Intermediate Hamiltonians for the exponential well

In the continuum in three dimensions, H = −∇² + V(r) (ħ = 1, mass ½), with V(r) = −25e^(−r). Bound the lowest level E with ℓ = 0 and with ℓ = 1, by splitting off a solvable Coulomb Hamiltonian H₀ and projecting the rest on N functions. Errors, in brackets, are relative to the binding energy.

Bounds are rounded outwards (lower ones down, upper ones up), and the Sturmians' κ and Z in the safe direction. Errors come from the printed numbers.

Write H = H₀ + W with W > 0. By Cauchy–Schwarz, W ≥ Σ|i⟩(B⁻¹)ᵢⱼ⟨j| for any N functions, where Bᵢⱼ = ⟨i|1/W|j⟩. Bazley takes H₀'s lowest eigenstates, so the levels are bounded below by those of an N×N matrix, but capped at the first level of H₀ that is left out. Ritz's upper bound uses ⟨i|W|j⟩ in place of B⁻¹. Integrals and eigenvalues are enclosed in interval arithmetic, and errors are measured from the middle of a validated node count's interval. The tables give that matrix's lowest eigenvalue, the cap, and the resulting bounds.

For ℓ = 0, −9.1664982 < E < −9.1664981, and the next level is between −2.531 and −2.530. The base potential −9.7/r leaves W = 9.7/r − 25e^(−r). H₀'s levels begin −23.5225, −5.880625 and −9409/3600, and its first two reduced radial functions are r e^(−97r/20) and (1 − 97r/40)r e^(−97r/40). In the first, ⟨1/W⟩ ≈ 0.13994813, whose inverse 7.14550 replaces ⟨W⟩ ≈ 28.4197. For N = 2, with normalized functions, B ≈ [[0.1399481, −0.1851412], [−0.1851412, 1.254496]] and B⁻¹ ≈ [[8.87906, 1.31039], [1.31039, 0.990523]].
N | matrix's lowest | cap | lower | Ritz | lower, next level
1 | −16.377 | −5.880625 | −16.38 (79%) | 4.9 (153%) | −5.89 (133%)
2 | −14.816 | −9409/3600 | −14.82 (62%) | −7.60 (17%) | −4.72 (87%)
3 | −14.442 | −9409/6400 | −14.45 (58%) | −7.85 (14%) | −4.72 (87%)
4 | −14.304 | −0.9409 | −14.31 (56%) | −7.94 (13%) | −4.72 (87%)
6 | −14.198 | −0.480051 | −14.20 (55%) | −8.00 (13%) | −4.72 (87%)

The deeper base −41/r, tuned for N = 6, has the levels −420.25, −1681/16 and −1681/36. In its lowest state, ⟨1/W⟩ ≈ 0.001885167, whose inverse 530.457 replaces ⟨W⟩ = 60547939/74088 ≈ 817.244. For N = 2, with normalized functions, B ≈ [[0.001885167, −0.0007581862], [−0.0007581862, 0.008341985]] and B⁻¹ ≈ [[550.583, 50.0414], [50.0414, 124.424]].
N | matrix's lowest | cap | lower | Ritz | lower, next level
1 | 110.2 | −1681/16 | −105.1 (1050%) | 397 (4430%) | −106 (4090%)
2 | 0.129 | −1681/36 | −46.7 (409%) | 7.3 (180%) | −46.7 (1750%)
3 | −8.832 | −1681/64 | −26.3 (187%) | −8.17 (11%) | −26.3 (939%)
4 | −9.284 | −16.81 | −16.81 (83%) | −9.092 (0.81%) | −16.9 (568%)
6 | −9.285 | −1681/196 | −9.29 (1.3%) | −9.093 (0.80%) | −8.58 (239%)
The cap sets the lower bound on E at N = 1, 2, 3 and 4.

Bound Coulomb states are not complete, but the Sturmians Sₙ, which are r e^(−κr) times Laguerre polynomials orthonormal in the weight 1/r, are. With a base −Z/r, they make H₀ + κ² diagonal, with entries 2κ(n + 1) − Z for n = 0, 1, …. Projecting W on Sₙ/r then proves E ≥ −κ² if that diagonal plus B⁻¹ is positive, and no omitted entry is negative. Any Z ≥ 9.2 keeps W positive, and Z is taken about as large as the omitted entries allow. The Ritz column uses its own κ, at which −κ² is its result. For N = 1, κ = 3.038 and Z = 12.1 give the entries −6.024 and 0.052, and B⁻¹ ≈ 6.02479 lifts the first to 0.00079. For N = 2, κ = 3.0288 and Z = 18.1 give the entries −12.0424, −5.9848 and 0.0728. Then B ≈ [[0.08029664335, −0.01428140880], [−0.01428140880, 0.09273882980]], and the sum [[0.76212956, 1.9718463], [1.9718463, 5.1018262]] has determinant 0.000075.
N | κ | Z | lower | Sturmian Ritz | time
1 | 3.038 | 12.1 | −9.230 (0.69%) | −7.56 (18%) | 30 ms
2 | 3.0288 | 18.1 | −9.1737 (0.079%) | −9.143 (0.26%) | 80 ms
3 | 3.02778 | 24 | −9.16746 (0.010%) | −9.154 (0.14%) | 0.2 s
4 | 3.0276313 | 30 | −9.166552 (0.00059%) | −9.1641 (0.026%) | 0.2 s
From below, one Sturmian beats the best result with six bound states.

For ℓ = 1, −4.3260826 < E < −4.3260825, and the next level is between −0.6680 and −0.6679. With the base −9.7/r, H₀'s levels begin −5.880625, −9409/3600 and −9409/6400, and its first two reduced radial functions are r²e^(−97r/40) and (1 − 97r/120)r²e^(−97r/60). In the first, ⟨1/W⟩ ≈ 1.132627, whose inverse 0.882903 replaces ⟨W⟩ ≈ 1.96930. For N = 2, with normalized functions, B ≈ [[1.132627, 0.02977710], [0.02977710, 0.5897142]] and B⁻¹ ≈ [[0.884077, −0.0446407], [−0.0446407, 1.69799]].
N | matrix's lowest | cap | lower | Ritz | lower, next level
1 | −4.998 | −9409/3600 | −5.00 (16%) | −3.91 (9.6%) | −2.62 (292%)
2 | −4.997 | −9409/6400 | −5.00 (16%) | −3.97 (8.2%) | −1.471 (120%)
3 | −4.996 | −0.9409 | −5.00 (16%) | −4.00 (7.5%) | −0.941 (41%)
4 | −4.996 | −0.653403 | −5.00 (16%) | −4.01 (7.3%) | −0.919 (38%)
6 | −4.995 | −0.367539 | −5.00 (16%) | −4.03 (6.8%) | −0.919 (38%)

The deeper base −33/r, tuned for N = 6, has the levels −68.0625, −30.25 and −1089/64. In its lowest state, ⟨1/W⟩ ≈ 0.0112684, whose inverse 88.7437 replaces ⟨W⟩ ≈ 117.497. For N = 2, with normalized functions, B ≈ [[0.0112684, −0.00462961], [−0.00462961, 0.0312041]] and B⁻¹ ≈ [[94.5043, 14.0212], [14.0212, 34.1273]].
N | matrix's lowest | cap | lower | Ritz | lower, next level
1 | 20.68 | −30.25 | −30.3 (600%) | 49.5 (1240%) | −30.3 (4440%)
2 | −2.837 | −1089/64 | −17.1 (295%) | −1.65 (62%) | −17.1 (2460%)
3 | −4.31925 | −10.89 | −10.89 (152%) | −4.307 (0.44%) | −10.9 (1530%)
4 | −4.32823 | −7.5625 | −7.57 (75%) | −4.3229 (0.074%) | −7.57 (1030%)
6 | −4.32827 | −1089/256 | −4.3283 (0.051%) | −4.3234 (0.062%) | −4.26 (538%)
The cap sets the lower bound on E at N = 1, 2, 3 and 4.

With Sturmians, the entries are 2κ(n + 2) − Z. For N = 1, κ = 2.107 and Z = 12.6 give the entries −4.172 and 0.042, and B⁻¹ ≈ 4.172037 lifts the first to 0.000037. For N = 2, κ = 2.0831 and Z = 16.6 give the entries −8.2676, −4.1014 and 0.0648. Then B ≈ [[0.120937334, −0.00152353689], [−0.00152353689, 0.103139873]], and the sum [[0.00268420, 0.122165], [0.122165, 5.59598]] has determinant 0.000096.
N | κ | Z | lower | Sturmian Ritz | time
1 | 2.107 | 12.6 | −4.44 (2.6%) | −4.19 (3.1%) | 50 ms
2 | 2.0831 | 16.6 | −4.340 (0.32%) | −4.19 (3.1%) | 0.1 s
3 | 2.08053 | 20 | −4.3287 (0.061%) | −4.296 (0.70%) | 0.2 s
4 | 2.080009 | 24 | −4.32644 (0.0083%) | −4.3241 (0.046%) | 0.2 s
6 | 2.0799313 | 33 | −4.326115 (0.00075%) | −4.32565 (0.010%) | 0.4 s
From below, four Sturmians beat the best result with six bound states.